Raising a lower bound one Pauli string at a time: 6 electrons in 8 orbitals of the cation C[C+](O)O

The cation C₂H₅O₂⁺ (SMILES C[C+](O)O, with its heavy atoms numbered from the left). Bond lengths in Å: C2–O3 1.27; C2–O4 1.29. We keep 6 electrons in 8 localized RHF/6-31G orbitals, and freeze the other 26. Filled in the mean field: 1 = σ(C2–O4), 2 = sp(O3), 3 = π(C2–O3). Empty: 4 = π*(C2–O3), 5 = σ*(C2–O4), 6 = outer sp(O3), 7 = outer p(O3), 8 = outer sp(O4). Outer orbitals lie beyond the valence shells.

We keep only the states in which each of the orbital pairs (1, 5), (2, 6) and (3, 7) holds one up and one down electron. Orbitals 4 and 8 stay empty. Each electron is then a qubit, which is 0 in the first orbital of its pair and 1 in the second. Qubits 1, 2 and 3 are the pairs' up electrons, and 4, 5 and 6 their down electrons. Leaving out states can only raise the energy, so a lower bound for these qubits is not one for the whole active space. In Pauli strings, with rounded coefficients in millihartree and without its constant or any very small terms, H is defined as the average of this sum and its image under the exchange of qubits 1 ↔ 4, 2 ↔ 5 and 3 ↔ 6:
15 X1 − 1325 Z1 + 127 X2 − 1492 Z2 + 97 X3 − 1327 Z3 − 10 X1X2 + 6 X1Z2 − 16 X1X3 + 12 X1Z3 + 7 Z1X3 − 3 Z1Z3 + 183 X1X4 − 50 X1Z4 + 20 Z1Z4 − 10 X1X5 + 5 X1Z5 + 8 Z1X5 − 3 Z1Z5 − 20 X1X6 + 14 X1Z6 + 8 Z1X6 − 3 Z1Z6 + 132 X2X3 − 24 X2Z3 − 28 Y2Y3 − 29 Z2X3 − 18 Z2Z3 + 160 X2X5 − 82 X2Z5 + 24 Z2Z5 + 204 X2X6 − 28 X2Z6 − 49 Z2X6 + 18 Z2Z6 + 123 X3X6 − 36 X3Z6 + 13 Z3Z6

E₀ is the lowest eigenvalue of this H. Its energy is linear in the moments, the expectation values of Pauli strings. As H is real, we can take the state to be real, so that strings with an odd number of Y's have moment zero. We also average the state over the exchange, so that a string and its image have the same moment. Minimizing ⟨H⟩ over all values of the moments that meet a chosen set of necessary conditions is a semidefinite program, and gives a lower bound (the moment or sum-of-squares hierarchy, or bootstrap).

The conditions that we impose are:
- Box bounds: every moment is within ±1.
- The square O†O has ⟨O†O⟩ ≥ 0 for every real combination O of the operators in a chosen basis, so that their moment matrix ⟨A†B⟩ is positive semidefinite. The basis can hold 1 and any string on one or two qubits, times i if it has an odd number of Y's. Products follow from X² = Y² = Z² = 1, XY = iZ, YZ = iX and ZX = iY. A moment enters the program when it first appears in H or in a condition, so a larger basis can bring new unknowns. So we test a candidate on the known part of its matrix, leaving out the operators whose products with it are new moments.

This H is small enough to diagonalize, so we do that first. To make a trial state, we take the main kets of the exact lowest state, and optimize and round their amplitudes. This trial state, which we don't normalize, gives an upper bound. Its kets give the qubits in order, with Z = 1 on 0 and Z = −1 on 1.
ψ = 500|000000⟩ − 34|100100⟩ − 25|010010⟩ − 21|001001⟩ − 16|001010⟩ − 16|010001⟩ − 11|011000⟩ − 11|000011⟩ + 2|010000⟩ + 2|001100⟩ + 2|000010⟩ + 2|110110⟩ + 2|100001⟩ + 2|101101⟩ + 2|011011⟩ + |011010⟩ + |101110⟩ + |110101⟩ + |010011⟩
Its energy is U ≈ −4132.181, and its correlation energy, counted from its first ket, is 36. By the gap we mean U minus the lower bound, and by a gain or loss a rise or fall of the lower bound. We also use E₀ to judge our progress and decide when to stop.

We start with these operators in the basis:
Basis: 1, X1, Z1, X2, Z2, X3, Z3, X4, Z4, X5, Z5, X6, Z6
The bound is then −4669.

At each step we look for single operators or small groups that would rule out the current minimizer, and shortlist them, mainly by cheap estimates that use ψ. We try each candidate by solving again, and keep the one that raises the bound most per operator. Those that we show or work through are picked afterwards: the winner, and a sample that favours large gains and violations. Choices are made before rounding, and ties or very near ties are broken arbitrarily. Gains, losses and computed bounds follow from the rounded gaps, so a very small gain or loss shows as zero. Moments, matrix entries, weights and other diagnostics are each rounded from unrounded values, so they can disagree in the last digits, or show as zero when small. Numbers are computed in floating point unless they are called proved. Proved bounds are rounded outwards, and the windows between them come from the printed numbers, as do percentages. By the minimizer we mean the optimal moments, taken near their analytic centre if they aren't unique.

The dual solution is a certificate: it writes ⟨H⟩ as the bound plus nonnegative terms, such as weighted squares. A term's slack is its value in ψ, so the slacks add up to the gap and show where the bound, or ψ, falls short. In a tight certificate, an operator's square can therefore have a large weight only if the operator nearly annihilates ψ. A certificate's split into squares isn't unique, so squares that we quote in different places can come from different splits. In tables, O combines the new operators, and perhaps some already in the basis, so that its square has a negative average at the minimizer.

Step 1. The gap is 537. We try 33 candidates, and show 9.
The off-diagonal moments that lower the minimizer's energy most, relative to ψ, are ⟨X2X6⟩ = −1.00 (−0.06 in ψ; coefficient 204 in ⟨H⟩, counting every term with this moment), ⟨X1X4⟩ = −1.00 (−0.14 in ψ; coefficient 183 in ⟨H⟩), ⟨X2X5⟩ = −1.00 (−0.10 in ψ; coefficient 160 in ⟨H⟩) and ⟨X3X6⟩ = −1.00 (−0.08 in ψ; coefficient 123 in ⟨H⟩).
add | O | ⟨O†O⟩ | in ψ | gain
iY2 | X2 + 0.7 iY2 − 0.7 X4 | −0.82 | 0.59 | 222
iY2, iY3 | X2 + iY2 − X3 − iY3 | −4.0 | 0.01 | 364
iY3 | X3 + 0.7 iY3 − 0.7 X4 | −0.82 | 0.58 | 191
iY5 | X5 − 0.7 X1 + 0.7 iY5 | −0.82 | 0.59 | 222
iY2X3 | Z2 − Z3 − iY2X3 | −3.0 | 1.0 | 98
iY2Z3 | X2 − X3 + iY2Z3 | −3.0 | 1.0 | 203
X3X6 | Z3 − X3X6 − 1.4 | −1.6 | 1.0 | 100
X5Z6, Z5X6 | X5 − X6 − X5Z6 + Z5X6 | −4.0 | 0.01 | 100
iY5Z6 | X5 − X6 + iY5Z6 | −3.0 | 1.0 | 203
We keep iY2. To see why iY2 and X2 go together, note that iY2|000000⟩ = −X2|000000⟩. So this ket of ψ is annihilated by iY2 + X2. Its square averages to 0.016 in ψ, against 1.0 for iY2 alone. The new certificate has iY2 in the square of X2 + 0.99 iY2 − 0.27 Z2 + 0.32 + …, with weight 667.

Step 2. The gap is 315. We try 29 candidates, and show 7.
Terms with most slack, taking at most one from each block: the square of X1 + X4 − 0.12 X6 − 0.12 X3 + … with weight 91 has 160.
Off the diagonal, the energy is lowered most by ⟨X1X4⟩ = −1.00 (−0.14 in ψ; coefficient 183 in ⟨H⟩), ⟨X3X6⟩ = −1.00 (−0.08 in ψ; coefficient 123 in ⟨H⟩), ⟨Y2Y3⟩ = 1 (0.05 in ψ; coefficient −28 in ⟨H⟩) and ⟨X1X6⟩ = 1.00 (0.01 in ψ; coefficient −20 in ⟨H⟩).
The minimizer has ⟨Y2Y3⟩ = 1 (0.05 in ψ; coefficient −28 in ⟨H⟩), ⟨X2X3⟩ = 0.05 and ⟨Z2Z3⟩ = 0.99. For O = Z3 − 0.7 Z2 + 0.7 iY2X3,
⟨O†O⟩ = 1.98 − 1.4⟨Z2Z3⟩ − 1.4⟨Y2Y3⟩ − 0.98⟨X2X3⟩ = 1.98 − 1.39 − 1.40 − 0.05 = −0.86, against 0.57 in ψ.
Adding iY2X3 gains 28.
Other candidates:
add | O | ⟨O†O⟩ | in ψ | gain
iY1 | X1 + 0.7 iY1 − 0.7 X6 | −0.82 | 0.58 | 174
iY3 | iY2 − iY3 + 0.6 X2 − 0.6 X3 | −1.7 | 0.27 | 142
iZ1Y2, iZ1Y3 | iZ1Y2 − iZ1Y3 + 0.6 X2 − 0.6 X3 | −1.7 | 0.29 | 134
Z1X4 | X4 + 0.7 X1 − 0.7 Z1X4 | −0.82 | 0.40 | 170
iZ2Y3 | X2 − iZ2Y3 + 0.6 iY2 − 0.6 X3 | −1.7 | 0.29 | 116
iX5Y6 | Z5 − 0.7 Z6 + 0.7 iX5Y6 | −0.86 | 0.57 | 26
We keep iY1. Note that iY1|000000⟩ = −X1|000000⟩. So this ket of ψ is annihilated by iY1 + X1. Its square averages to 0.018 in ψ, against 1.0 for iY1 alone. The new certificate has iY1 in the square of X1 + 0.99 iY1 + 0.15 X4 + 0.06 + …, with weight 628.

Step 3. The gap is 141.0. We try 30 candidates, and show 11.
Terms with most slack: the square of X6 + 0.96 X3 + 0.61 X2 + 0.6 iY2 + … with weight 62 has 102; 28(1 − ⟨Y2Y3⟩) has 27.
(a) The minimizer has ⟨Y2Y3⟩ = 1 (0.05 in ψ; coefficient −28 in ⟨H⟩) and ⟨Z3⟩ = 1.00. For O = iY3 − 0.7 iY2 + 0.7 X3,
⟨O†O⟩ = 1.98 − 1.4⟨Y2Y3⟩ − 1.4⟨Z3⟩ = 1.98 − 1.40 − 1.40 = −0.82, against 0.52 in ψ.
Adding iY3 would bring in the new moment ⟨Y1Y3⟩. It gains 138.4.
(b) The minimizer has ⟨X3X6⟩ = −1.00 (−0.08 in ψ; coefficient 123 in ⟨H⟩). For O = X6 + 0.7 X3 + 0.7 iY6,
⟨O†O⟩ = 1.98 + 1.4⟨X3X6⟩ − 1.4⟨Z3⟩ = 1.98 − 1.40 − 1.40 = −0.82, against 0.48 in ψ.
Adding iY6 would bring in the new moments ⟨Y1Y6⟩ and ⟨Y2Y6⟩. It gains 111.7.
Gains from other candidates: iZ1Y6 → 87.3; iX2Y3 → 26.7; X2Z3 and Z2X3 → 30.5; iY2X3 → 28.4; iZ2Y3 → 112.6; iY3Z4 → 87.3; Y5Y6 → 27.7; iY5Z6 and iZ5Y6 → 113.5; iZ5Y6 → 111.5.
We keep iY3. Note that iY3|000000⟩ = −X3|000000⟩. So this ket of ψ is annihilated by iY3 + X3. Its square averages to 0.013 in ψ, against 1.0 for iY3 alone. The new certificate has iY3 in the square of X3 + 0.99 iY3 − 0.023 iY2 + 0.1 + …, with weight 625, and its cross terms with iY3 supply all of the coefficient −28 of ⟨Y2Y3⟩ in ⟨H⟩.

Step 4. The gap is 2.608. We try 29 candidates, and show 10.
Off the diagonal, the energy is lowered most by ⟨X2X5⟩ = −0.108 (−0.097 in ψ; coefficient 160 in ⟨H⟩), ⟨X1X4⟩ = −0.145 (−0.135 in ψ; coefficient 183 in ⟨H⟩) and ⟨X2X6⟩ = −0.065 (−0.060 in ψ; coefficient 204 in ⟨H⟩).
The minimizer has ⟨Z2Z6⟩ = 0.965 (0.990 in ψ), ⟨Z2⟩ = 0.990 and ⟨Z3⟩ = 0.992. For O = X2 + iY2 − X2Z6 − iY2Z6,
⟨O†O⟩ = 4 − 4⟨Z2⟩ − 4⟨Z3⟩ + 4⟨Z2Z6⟩ = 4.000 − 3.960 − 3.968 + 3.860 = −0.068, against 0.017 in ψ.
Adding X2Z6 and iY2Z6 would bring in 11 new moments. They gain 0.671, and separately they gain 0.327 and 0.287.
Other candidates:
add | O | ⟨O†O⟩ | in ψ | gain
Z1Z2 | Z1 + Z2 − Z1Z2 − 1 | −0.080 | 0.0003 | 0.058
X1X4 | Z1 + Z4 − 0.3 X1X4 − 2 | −0.083 | 0.0014 | 0.829
X1Z4 | X1 + 0.5 iY1 − 0.5 X1Z4 + 0.1 X4 | −0.019 | 0.0014 | 0.830
Z1Z4 | Z1 + Z4 − Z1Z4 − 1 | −0.083 | 0.074 | 0.413
X2X5 | Z2 + Z5 − 0.2 X2X5 − 2 | −0.046 | 0.015 | 0.708
iY2Z6 | iY2 + 0.57 X2 − 0.44 iY2Z6 + 0.06 X5 | −0.0032 | 0.0068 | 0.287
Z2Z6 | Z2 + Z6 − Z2Z6 − 1 | −0.069 | 0.017 | 0.599
X3Z5 | X3 + 0.53 iY3 − 0.5 X3Z5 + 0.06 X5 | −0.0037 | 0.0068 | 0.344
Z4Z5 | Z4 + Z5 − Z4Z5 − 1 | −0.080 | 0.0003 | 0.058
We keep X1Z4. Note that X1Z4|000000⟩ = X1|000000⟩. So this ket of ψ is annihilated by X1Z4 − X1. Its square averages to 0.018 in ψ, against 1.0 for X1Z4 alone. The new certificate has X1Z4 in the square of X1 + 0.56 iY1 − 0.43 X1Z4 − 0.05 Z4 + …, with weight 70, and its cross terms with X1Z4 supply 3.1 of the coefficient 15 of ⟨X1⟩ in ⟨H⟩.

Step 5. The gap is 1.778. We try 29 candidates, and show 8.
Terms with most slack: the square of X2 + 0.97 iY2 + 0.5 X3 + 0.93 + … with weight 100 has 0.84.
(a) The minimizer has ⟨Z2Z3⟩ = 0.9999 (0.987 in ψ) and ⟨X2X5⟩ = −0.108. For O = X2 + iY2Z3 + 0.1 X5,
⟨O†O⟩ = 2.01 − 2⟨Z2Z3⟩ + 0.2⟨X2X5⟩ = 2.0100 − 1.9998 − 0.0216 = −0.0114, against 0.016 in ψ.
Adding iY2Z3 would bring in the new moment ⟨Y1Y2Z3⟩. It gains 0.514.
(b) The minimizer has ⟨Z2Z5⟩ = 0.962 (0.994 in ψ) and ⟨Z2⟩ = 0.9904. For O = X2 + 0.5 iY2 − 0.5 X2Z5 + 0.1 X5,
⟨O†O⟩ = 1.51 − 2⟨Z2⟩ + 0.2⟨X2X5⟩ + 0.5⟨Z2Z5⟩ = 1.5100 − 1.9808 − 0.0216 + 0.4810 = −0.0114, against 0.0037 in ψ.
Adding X2Z5 would bring in 9 new moments. It gains 0.682.
Gains from other candidates: iY6 → 0.001; X2X5 → 0.655; Z2Z5 → 0.544; Z2Z6 → 0.587; Z3Z5 → 0.587; X3Z6 → 0.329.
We keep X2Z5. Note that X2Z5|000000⟩ = X2|000000⟩. So this ket of ψ is annihilated by X2Z5 − X2. Its square averages to 0.016 in ψ, against 1.0 for X2Z5 alone. The new certificate has X2Z5 in the square of X2 + 0.55 iY2 − 0.45 X2Z5 + 0.1 X5 + …, with weight 71.

Step 6. The gap is 1.096. We try 29 candidates, and show 11.
Terms with most slack: the square of X3 + 0.98 iY3 + 0.32 X2 + 0.5 + … with weight 131 has 0.40.
(a) The minimizer has ⟨Z2X3X5⟩ = −0.156 (−0.06 in ψ; coefficient 0 in ⟨H⟩), ⟨Z2Z3⟩ = 0.996, ⟨Z2Z5⟩ = 0.986 and ⟨Z2Z6⟩ = 0.975. For O = X2Z5 − 0.6 X2Z6 + 0.4 iY2 + 0.2 X6,
⟨O†O⟩ = 1.56 − 1.2⟨Z2Z3⟩ − 0.8⟨Z2Z5⟩ + 0.4⟨Z2X3X5⟩ + 0.48⟨Z2Z6⟩ = 1.5600 − 1.1952 − 0.7888 − 0.0624 + 0.4680 = −0.0184, against 0.030 in ψ.
Adding X2Z6 would bring in 8 new moments. It gains 0.389.
(b) The minimizer has ⟨Z3⟩ = 0.9923. For O = X3 + iY3 + 0.16 Z2X5,
⟨O†O⟩ = 2.0256 − 2⟨Z3⟩ + 0.32⟨Z2X3X5⟩ = 2.0256 − 1.9846 − 0.0499 = −0.0089, against 0.018 in ψ.
Adding Z2X5 would bring in the new moments ⟨Y2Y5⟩ and ⟨X1Z2Z4X5⟩. It gains 0.245.
Gains from other candidates: X2X6 → 0.359; Z2X6 → 0.248; X3X5 → 0.359; X3X6 → 0.220; X3Z6 → 0.223; iY3Z6 → 0.125; iZ4Y6 → 0.193; Z5X6 → 0.217; iZ5Y6 → 0.229.
We keep X2Z6.

Step 7. The gap is 0.707. We try 30 candidates, and show 11.
Terms with most slack: the square of X3 + 0.97 iY3 + 0.46 X2 + 0.4 iY2 + … with weight 147 has 0.28.
(a) The minimizer has ⟨Z1Z2⟩ = 0.9968 (0.983 in ψ) and ⟨X1X4⟩ = −0.136. For O = X4 + iY4Z5 + 0.1 X1,
⟨O†O⟩ = 2.01 − 2⟨Z1Z2⟩ + 0.2⟨X1X4⟩ = 2.0100 − 1.9936 − 0.0272 = −0.0108, against 0.017 in ψ.
Adding iY4Z5 would bring in 4 new moments. It gains 0.023.
(b) The minimizer has ⟨Z3Z6⟩ = 0.972 (0.994 in ψ), ⟨Z3⟩ = 0.9926 and ⟨X3X6⟩ = −0.088. For O = X3 + 0.5 iY3 − 0.5 X3Z6 + 0.1 X6,
⟨O†O⟩ = 1.51 − 2⟨Z3⟩ + 0.2⟨X3X6⟩ + 0.5⟨Z3Z6⟩ = 1.5100 − 1.9852 − 0.0176 + 0.4860 = −0.0068, against 0.0039 in ψ.
Adding X3Z6 would bring in 9 new moments. It gains 0.191.
Gains from other candidates: iY4 → 0.009; X2X3 and iY2X3 → 0.134; X2X4, iX2Y4 and iY2X4 → 0.007; Z2X5 → 0.064; Z2X6 → 0.011; iY3Z6 → 0.058; X4Z5 → 0.007; X4Z6 → 0.007; X5X6 and iY5X6 → 0.134.
We keep X3Z6. The new certificate has X3Z6 in the square of X3 + 0.96 iY3 − 0.65 iY2 − 0.06 X3Z6 + …, with weight 96.

Step 8. The gap is 0.516. We try 30 candidates, and show 6.
add | O | ⟨O†O⟩ | in ψ | gain
iX1Y4 | Z4 − 0.5 Z3 − 0.5 Z6 + 0.1 iX1Y4 | −0.015 | 0.011 | 0.086
iY1X4 | Z1 − 0.5 Z3 − 0.5 Z6 + 0.1 iY1X4 | −0.015 | 0.011 | 0.087
Z2X5 | X1 + iY1 + X5 − Z2X5 | −0.11 | 0.035 | 0.039
Z3X5 | X1 + X5 − Z3X5 + 0.9 iY1 | −0.14 | 0.040 | 0.032
X4Z5 | X2 + X4 − X2Z5 − X4Z5 | −0.26 | 0.032 | 0.010
iY4Z5 | X2 + X4 − X2Z6 + iY4Z5 | −0.15 | 0.048 | 0.014
We keep iY1X4. The new certificate has iY1X4 in the square of X1 + 0.98 iY1 − 0.31 Z1 − 0.04 iY1X4 + …, with weight 342.

Step 9. The gap is 0.429. We try 31 candidates, and show 12.
Terms with most slack: the square of X2 + 0.92 iY2 + 0.7 X3 + 0.65 iY3 + … with weight 496 has 0.15.
The minimizer has ⟨X1Z3X5⟩ = 0.086 (0.00 in ψ; coefficient 0 in ⟨H⟩), ⟨Z3⟩ = 0.993, ⟨Z1Z3⟩ = 0.984 and ⟨X1X5⟩ = 0.003. For O = X2 − X2Z6 + 0.9 X4 + 0.9 iY4Z6,
⟨O†O⟩ = 3.62 − 2⟨Z3⟩ + 1.8⟨X1X5⟩ − 1.8⟨X1Z3X5⟩ − 1.62⟨Z1Z3⟩ = 3.620 − 1.986 + 0.005 − 0.155 − 1.594 = −0.110, against 0.039 in ψ.
Adding iY4Z6 would bring in 4 new moments. It gains 0.011.
Gains from other candidates: iZ1Y4 → 0.014; X1X5 and iX1Y5 → 0.007; X1X5 and iY1X5 → 0.007; X2Z3 → 0.048; X2Z3 and iY2Z3 → 0.088; Z2X3 → 0.029; Z2X5 → 0.047; iY2Z6 → 0.009; Z3X5 → 0.034; X4Z5 → 0.008; X4Z6 → 0.011.
We keep X2Z3.

Step 10. The gap is 0.381. We try 30 candidates, and show 7.
add | O | ⟨O†O⟩ | in ψ | gain
Z2X5 | X3 + iY3 + Z2X5 − 0.9 X5 | −0.10 | 0.018 | 0.123
iY5 | X2Z5 − 0.9 X2Z6 + 0.8 iY5 + 0.76 X5 + 0.16 X6 | −0.014 | 0.021 | 0.123
Z2X6 | X6 + X2Z5 + 0.9 iY2 − 0.9 Z2X6 | −0.10 | 0.015 | 0.098
Z3X4 | X2 + X4 − X2Z3 − Z3X4 | −0.26 | 0.025 | 0.004
X3X5, iX3Y5 | Z2 + X3X5 − 0.9 Z5 + 0.9 iX3Y5 | −0.10 | 0.015 | 0.083
Z3X5 | X1 − Z3X5 + 0.9 iY1 + 0.9 X5 | −0.15 | 0.049 | 0.024
X4Z6 | X2 + X4 − X2Z6 − X4Z6 | −0.37 | 0.026 | 0.009
We keep Z2X5.

Step 11. The gap is 0.258. We try 30 candidates, and show 9.
add | O | ⟨O†O⟩ | in ψ | gain
iY6 | X1 − X1Z4 + 0.5 X6 + 0.5 iY6 + 0.13 X4 | −0.0049 | 0.0034 | 0.020
X1X6, iX1Y6 | Z3 − X1X6 − iX1Y6 − 1 | −0.10 | 0.026 | 0.006
X1X6, iY1X6 | Z3 − X1X6 − 0.9 iY1X6 − 1 | −0.091 | 0.040 | 0.005
Z2X3 | iY2 + 0.93 X2Z3 − 0.86 iY3 − 0.86 Z2X3 + 0.7 Z2X5 − 0.68 X5 | −0.0048 | 0.0034 | 0.026
iZ2Y5 | iY2 + Z2X5 + 0.9 X2 + 0.9 iZ2Y5 + 0.1 X3 + 0.1 X6 | −0.019 | 0.0006 | 0.043
X3X4, iY3X4, Z3Z6 | Z3 + X3X4 + iY3X4 − Z3Z6 | −0.10 | 0.026 | 0.005
Z3X4 | X2 + X4 − X2Z3 − Z3X4 | −0.13 | 0.025 | 0.004
X4Z6 | X3 + X4 − X3Z6 − X4Z6 | −0.24 | 0.027 | 0.005
Z5X6 | X5 + 0.96 X2 − 0.94 Z2X5 − 0.87 X2Z5 − 0.6 X6 + 0.6 Z5X6 | −0.0039 | 0.015 | 0.019
We keep iZ2Y5.

With 11 operators added, the bound is −4132.396 and the gap is 0.215. We stop here, because little is left to gain in this way.

Putting every allowed operator into the basis would leave a gap of 0.126.

To see which of the first 10 choices still matter, we take each out of the final basis in turn:
operators | gain when added | loss if removed now
iY2 | 222 | 28.48
iY1 | 174 | 2.90
iY3 | 138.4 | 32.2
X1Z4 | 0.830 | 0.776
X2Z5 | 0.682 | 0.118
X2Z6 | 0.389 | 0.155
X3Z6 | 0.191 | 0.202
iY1X4 | 0.087 | 0.084
X2Z3 | 0.048 | 0.114
Z2X5 | 0.123 | 0.149

The sum-of-squares certificate for the conditions that we chose, rounded to rational numbers and verified in exact arithmetic, proves E₀ ≥ −4132.396. These are some of its main squares:
weight | operator | slack
719 | X2 + 0.97 iY2 + 0.12 Z2X5 + 0.08 X3 + … | 0.045
666 | X3 + 0.98 iY3 + 0.09 X6 + 0.08 X5 + … | 0.096
640 | X1 + 0.96 iY1 + 0.14 X4 + 0.14 + … | 0.052
26 | iZ2Y5 + 0.85 Z2X5 + 0.28 iY2 + 0.19 X2Z5 + … | 0.005
24 | Z1 − 0.23 Z4 + 0.1 iY1X4 − 0.69 + … | 0.004
8.1 | X1Z4 + iY1 − 0.04 + … | 0.002

With the trial state, we have proved −4132.396 ≤ E₀ ≤ −4132.180, a window of 0.216, or 0.60% of ψ's correlation energy. Our earlier diagonalization gave E₀ ≈ −4132.307, so the lower bound is off by 0.089 and the upper by 0.127.